Quantum Max Cut on a triangle-free graph with 14 vertices and 20 edges

On 14 qubits, hᵢⱼ = (1 − SWAPᵢⱼ)/2 projects on a singlet. Bound the top eigenvalue λ of Σ hᵢⱼ over the 20 edges 1–2, 1–11, 2–3, 3–4, 3–10, 3–12, 4–5, 5–6, 6–7, 6–10, 6–12, 7–8, 8–9, 9–10, 9–12, 9–14, 10–11, 11–12, 11–13, 13–14.

Bounds are rounded outwards (lower ones down, upper ones up). Percentages come from the printed bounds, and the share of λ that the matching achieves is rounded down.

Any state's score bounds λ from below. A maximum cut, {1,2,4,5,7,8,10,12,13,14} | {3,6,9,11}, misses 1–2, 4–5, 7–8, 13–14, and scores 16/2 as a product state. Singlets on the matching 1–11, 2–3, 4–5, 6–12, 7–8, 9–10, 13–14 leave 1/4 on the other edges, and score 7 + 13/4 = 10.25.

From above, a star of d edges has Σh ≤ (d+1)/2, so the positive parts of 2⟨h⟩ − 1 form a fractional matching. Its dual, yᵢ + yⱼ ≥ 1 with y = 1/2 on every vertex, gives λ ≤ (20 + 7)/2 = 13.5.

Squares of Hermitian operators are nonnegative, and expand by h² = h and {hᵢⱼ, hᵢₖ} = (hᵢⱼ + hᵢₖ − hⱼₖ)/2. Images are under the 16 symmetries generated by (10 12), (1 2)(3 11)(4 13)(5 14)(6 9)(7 8) and (1 4 7 14)(2 5 8 13)(3 6 9 11).
  (4 − 3h₁,₂ − 2h₁,₁₁)² = 16 − 12h₁,₂ − 9h₁,₁₁ − 3h₂,₁₁, weight 10, 8 images
  (5 − 2(h₃,₁₀ + h₆,₁₀ + h₉,₁₀ + h₁₀,₁₁))² = 25 − 10(h₃,₁₀ + h₆,₁₀ + h₉,₁₀ + h₁₀,₁₁) − 2(h₃,₆ + h₃,₉ + h₃,₁₁ + h₆,₉ + h₆,₁₁ + h₉,₁₁), weight 9, 2 images
  (5 − 2(h₁,₁₁ + h₁₀,₁₁ + h₁₁,₁₂ + h₁₁,₁₃))² = 25 − 10(h₁,₁₁ + h₁₀,₁₁ + h₁₁,₁₂ + h₁₁,₁₃) − 2(h₁,₁₀ + h₁,₁₂ + h₁,₁₃ + h₁₀,₁₂ + h₁₀,₁₃ + h₁₂,₁₃), weight 15, 4 images
The weighted sum is ≥ 0, with constant 8×10×16 + 2×9×25 + 4×15×25 = 3230. Dropping non-edges, each coefficient of −h should reach 240:
  1–2, 4–5, 7–8, 13–14: 2×10×12 = 240
  8 edges like 1–11: 10×9 + 15×10 = 240
  8 edges like 3–10: 9×10 + 15×10 = 240
So λ ≤ 3230/240 < 13.4584.

Diagonalization certifies 11.8091 ≤ λ ≤ 11.8092. Measured from the lower end, the stars are 14% off and these squares 14%. At level k of a hierarchy, a semidefinite program finds the best sum of squares of degree-k polynomials in Paulis or swaps:
  Pauli level 1 (15 moments): λ ≤ 17.1353, 45% off
  swap level 1 (336 moments, 0.1 s): λ ≤ 12.2758, 4.0% off
  Pauli level 2 (336 moments, 0.4 s): λ ≤ 11.9672, 1.3% off
  swap level 1 plus products of two edges (1053 moments, 2 s): λ ≤ 11.8162, 0.060% off

Uncertified ⟨h⟩ at swap level 1 (in brackets, the top eigenstate), for one edge of each symmetry class: 0.79 (0.80) on 1–2, 0.56 (0.53) on 1–11, 0.58 (0.55) on 3–10.

Total spin 7 scores 0. For each lower total spin S, the top eigenvalue, and its bound from swap level 1 with ⟨hS²⟩ = S(S+1)⟨h⟩ imposed:
  S = 6, irrep [13,1], dimension 14 − 1 = 13: 3.5; bound 3.501
  S = 5, irrep [12,2], dimension 91 − 14 = 77: 6.070; bound 6.294
  S = 4, irrep [11,3], dimension 364 − 91 = 273: 8.078; bound 8.606
  S = 3, irrep [10,4], dimension 1001 − 364 = 637: 10.050; bound 10.374
  S = 2, irrep [9,5], dimension 2002 − 1001 = 1001: 10.839; bound 11.471
  S = 1, irrep [8,6], dimension 3003 − 2002 = 1001: 11.462; bound 12.136
  S = 0, irrep [7,7], dimension 3432 − 3003 = 429: 11.809; bound 12.248
Only S = 0 and 1 have bounds reaching λ.

By the printed squares alone, the matching achieves 10.25/13.4584 ≥ 76.1% of λ.